The spin of four strongly repelling electrons on a seven-site cluster with 10 bonds

The seven sites have one orbital each, and the 10 bonds are 1–2–3–4–5–6, 1–7, 3–5, 3–6, 3–7 and 4–6. The Hamiltonian is H = −t Σ hᵢⱼ + U Σ nᵢ↑nᵢ↓, where hᵢⱼ = Σσ (c†ᵢσ cⱼσ + h.c.) hops along a bond. Here t = −1, so energies are in units of |t|.

This finite Hubbard model holds four electrons, and E(S) is its lowest energy with total spin S. Which spin does the ground state have at large U, and from which U on can that be proved?

Each U that suffices for the proof is rounded up, as are bounds marked ≤. Ratios come from the printed numbers.

The one-electron levels are −2.22255, −1 (twice), −0.54294, 0, 1.54294 and 3.22255. The fully polarized state fills the lowest four, for an energy of −4.7655 at any U. Let T be the hopping, P project on states with no doubly occupied site, and Q = 1 − P. At U = ∞ only PTP is left.

S | multiplets in P | in Q | lowest of T | lowest of PTP
0 | 70 | 126 | −6.4451 | −4.4111
1 | 105 | 105 | −6.4451 | −5.2119
2 | 35 | 0 | −4.7655 | −4.7655

The triplet wins at U = ∞, and since that state feels no repulsion, its energy E* ≈ −5.2119 is an upper bound at every U. For another spin, let γ be the height of PTP above E*, and κ the depth of T below E*, so that Q(H − E*)Q ≥ U − κ. With B = QTP, the Schur complement shows that this spin lies above E* once U > κ + ‖B(PTP − E*)⁻¹B†‖, and more crudely once U > κ + ‖B‖²/γ. For S = 0 the crude value is about 1.2332 + 20.09/0.8008. Keeping all of QHQ gives the exact U at which the spin passes E*. Each value is rounded up and verified (0.04 s in all), and covers every larger U. S = 2 has no states in Q, and stays above E*.

S | κ | γ | ‖B‖² | U that suffices: crude | with the resolvent | with all of QHQ
0 | 1.2332 | 0.8008 | 20.09 | 26.4 | 9.68 | 5.17

So the ground state is a triplet for every U ≥ 5.17. The crude test asks for 5.1 times that, and the resolvent for 1.87 times. The triplet's own energy is lower at finite U, and an upper bound found at one U holds for all smaller U. Using it in place of E* extends the proof a step at a time.

from U | E(1) ≤ | first other spin to reach it | proved down to U
5.17 | −5.7161 | 0 | 1.9
1.9 | −6.0427 | 0 | 0.82
0.82 | −6.2407 | 0 | 0.37
0.37 | −6.3460 | 0 | 0.17
0.17 | −6.3980 | 0 | 0.08
0.08 | −6.4226 | 0 | 0.04
0.04 | −6.4338 | 0 | 0.02
0.02 | −6.4394 | 0 | 0.01

Together these prove S = 1 for all U ≥ 0.01, where we stop. Uncertified values of E(S) − E*, for the spins that depend on U, are:

U | S = 0 | S = 1
0.5 | −0.965 | −1.102
1 | −0.764 | −0.991
2 | −0.478 | −0.816
5 | −0.016 | −0.515
10 | 0.301 | −0.310
20 | 0.523 | −0.170

Other electron numbers N < 7 go the same way. Near ties at U = ∞ are left undecided.

N | E* | other S | κ | γ | ‖B‖² | U with the resolvent | with all of QHQ
2 | −3.2972 (S = 0) | 1 | −0.0747 | 0.0747 | 0.00 | 0 | 0
3 | −4.2809 (S = 1/2) | 3/2 | −0.0584 | 0.0584 | 0.00 | 0 | 0
5 | −4.7655 (S = 5/2) | 1/2 | 2.6796 | 0.1675 | 20.77 | 24.5 | 19.8
5 | the same | 3/2 | 2.2225 | 0.0893 | 14.61 | 63.1 | 59.3
6 | −3.223 (S = 0, 1, 2 or 3, within 0.01) | – | – | – | – | – | –